Blume–Capel model on the ruby lattice, with J₁, J₂, J₃ and D

The infinite ruby lattice has sites (−1,−1), (2,−1), (1,1), (3,1), (−1,2), (1,3), repeated with periods (5,0) and (0,5), with metric R² = x² + xy + y². Each site has a spin S = 0 or ±1, and H = Σ J SᵢSⱼ + Σ D Sᵢ², counting each pair once, with couplings labelled by symmetry class.

class | R² | example | pairs per site
1 | 3 | (2,−1) to (1,1) | 1
2 | 4 | (1,1) to (3,1) | 1
3 | 7 | (4,−1) to (1,1) | 1

Bound the ground-state energy per site, E₀, for (J₁, J₂, J₃, D) = (−3, −1, 2, 1), (5, 4, −4, 6), (3, 3, 2, 1) and (−5, −4, 1, 2).

With spatial averages Q = ⟨S²⟩ and C = ⟨SᵢSⱼ⟩, the energy per site is E = J₁C₁ + J₂C₂ + J₃C₃ + DQ. An inequality that holds in every state of a small cluster can be averaged over all the cluster's symmetry images. That makes it a linear constraint on these moments in any configuration, periodic or not. Below, a, b, c, … are the values on a cluster's sites, in order, and brackets give the classes of their pairs. Each step adds a constraint that the last optimum violates, and minimizes E again. The steps were picked from a wider search, with the final certificate known.

For (−3, −1, 2, 1), E = Q − 3C₁ − C₂ + 2C₃. Term by term, E ≥ −6 at the moments (Q, C₁, C₂, C₃) = (0, 1, 1, −1).
On the pair a (2,−1), b (1,1) [in class 1], the integer N = b−a has ⟨N⟩ = 0 and ⟨N²⟩ = 2Q − 2C₁, so N(N−1) ≥ 0 gives L₁ = Q − C₁ ≥ 0. It was −1 at the last optimum; now linear programming gives E ≥ −5 at (1, 1, 1, −1).
On the right triangle a (2,−1), b (1,1), c (3,1) [ab in class 1; bc in 2; ac in 3], (2a−3b+c)(2a−3b+c−1) ≥ 0 gives L₂ = 7Q − 6C₁ − 3C₂ + 2C₃ ≥ 0. It was −4; now E ≥ −11/3 at (1, 1, −1/3, −1).
On the sites of L₂, −ab + ac − bc ≥ −1 in all 3³ states, so L₃ = 1 − C₁ − C₂ + C₃ ≥ 0. It was −2/3; now E ≥ −3 at (1, 1, −1, −1).
On (1,1), (3,1), (1,3) [all pairs in class 2], ab + ac + bc ≥ −1 in all 3³ states, so L₄ = 1 + 3C₂ ≥ 0. It was −2; now E ≥ −7/3 at (5/9, 5/9, −1/3, −7/9).
The certificate is E + 7/3 = L₁ + 2L₃ + (1/3)L₄, in which no term is negative. From above, a search of periodic cells suggests S = −1 where y ≡ 1, 2, 8, 9 mod 10; otherwise S = +1 (12-site cell). Per cell SᵢSⱼ sums to 12 over 12, −4 over 12 and −4 over 12 pairs, and the moments are (1, 1, −1/3, −1/3), so E₀ = −7/3.
Relative to the ordering energy (a uniformly random configuration’s energy minus this one’s), 2/3 + 7/3 = 3, the gap went 122%, 89%, 44%, 22%, 0, and dropping one constraint reopens it to 6.3% (L₁), 44% (L₃) or 22% (L₄). The simpler choice of S = +1 everywhere has moments (1, 1, 1, 1), so the certificate's nonzero term is L₄ = 4, and it lies (1/3)·4 = 4/3 above the lower bound.

For (5, 4, −4, 6), E = 6Q + 5C₁ + 4C₂ − 4C₃. With L₁ to L₄, E ≥ −31/3 at (0, −1, −1/3, 1).
On (4,−1), (1,1) [in class 3], (b−a)(b−a−1) ≥ 0 gives L₅ = Q − C₃ ≥ 0. It was −1; now E ≥ −19/3 at (0, −1, −1/3, 0).
On the sites of L₁, a² + b² + 2ab ≥ 0 in all 3² states, so L₆ = Q + C₁ ≥ 0. It was −1; now E ≥ −13/3 at (1, −1, −1/3, 1).
On the sites of L₂, a² + b² + 2ab − ac − bc ≥ 0 in all 3³ states, so L₇ = 2Q + 2C₁ − C₂ − C₃ ≥ 0. It was −2/3; now E ≥ −8/3 at (1, −2/3, −1/3, 1).
On the sites of L₂, a² + c² + ab − 2ac − bc ≥ 0 in all 3³ states, so L₈ = 2Q + C₁ − C₂ − 2C₃ ≥ 0. It was −1/3; now E ≥ −7/3 at (1/3, −1/3, −1/3, 1/3).
On the sites of L₄, a² + b² + c² + 2ab + 2ac + 2bc ≥ 0 in all 3³ states, so L₉ = Q + 2C₂ ≥ 0. It was −1/3, but (2/3, −5/9, −1/3, 5/9) still reaches −7/3.
On the rectangle a (2,−1), b (4,−1), c (1,1), d (3,1) [ac, bd in 1; ab, cd in 2; ad, bc in 3], N = a−b+c−d has ⟨N⟩ = 0 and ⟨N²⟩ = 4Q + 4C₁ − 4C₂ − 4C₃, so N(N−1) ≥ 0 gives L₁₀ = Q + C₁ − C₂ − C₃ ≥ 0. It was −1/9; now E ≥ −2 at (2/3, −2/3, −1/3, 1/3).
The certificate is E + 2 = 2L₄ + L₆ + L₉ + 4L₁₀. Take S = −1 where 4x − y ≡ 1, 2, 13, 14 mod 15; S = +1 for 4, 7, 8, 11; otherwise S = 0 (18-site cell). Per cell SᵢSⱼ sums to −12 over 18, −6 over 18 and 6 over 18 pairs, which matches the optimum, so E₀ = −2.
Relative to the ordering energy, 4 + 2 = 6, the gap went 139%, 72%, 39%, 11%, 5.6%, 5.6%, 0, and dropping one constraint reopens it to 17% (L₄), 5.6% (L₉) or 5.6% (L₁₀). Dropping just L₆ costs nothing. For general couplings the multipliers are (2J₁ + J₂ − J₃ − 2D)/3 on L₄, J₁ + J₃ on L₆, D − J₁ on L₉ and −J₃ on L₁₀. Varying J₃ alone, the proof holds for −5 ≤ J₃ ≤ 0.

For (3, 3, 2, 1), E = Q + 3C₁ + 3C₂ + 2C₃. With L₁ to L₁₀, E ≥ −5 at (1, −1, −1/3, −1).
On the sites of L₂, ab + ac + bc ≥ −1 in all 3³ states, so L₁₁ = 1 + C₁ + C₂ + C₃ ≥ 0. It was −4/3; now E ≥ −7/3 at (2/3, −2/3, −1/3, 0).
The certificate is E + 7/3 = (1/3)L₄ + L₆ + 2L₁₁. Take S = −1 where y ≡ 1, 4, 7, 8 mod 10; otherwise S = +1 (12-site cell). Per cell SᵢSⱼ sums to −12 over 12, −4 over 12 and 4 over 12 pairs, and the moments are (1, −1, −1/3, 1/3), so E₀ = −7/3.
Relative to the ordering energy, 2/3 + 7/3 = 3, the gap went 89%, 0, and dropping one constraint reopens it to 5.6% (L₄), 3.7% (L₆) or 89% (L₁₁). The simpler choice of S = −1 where x ≡ 2, 4 mod 5; otherwise S = +1 (6-site cell) has moments (1, −1, 1, −1), so the certificate's nonzero term is L₄ = 4, and it lies (1/3)·4 = 4/3 above the lower bound.

For (−5, −4, 1, 2), E = 2Q − 5C₁ − 4C₂ + C₃. With L₁ to L₁₁, E ≥ −6 at (1, 1, 1, 1).
The certificate is E + 6 = 2L₁ + L₃ + 2(1 − C₁) + 3(1 − C₂). Take S = +1 everywhere. Per cell SᵢSⱼ sums to 6 over 6, 6 over 6 and 6 over 6 pairs, which matches the optimum, so E₀ = −6.
As C₃ = 1 + L₃ − (1 − C₁) − (1 − C₂), and C₃ ≤ 1 always, any configuration within ε of E₀ has 1 − (1/2)ε ≤ C₃ ≤ 1.

The searches whose results were kept took 0.04 s, with candidate clusters and inequalities already listed.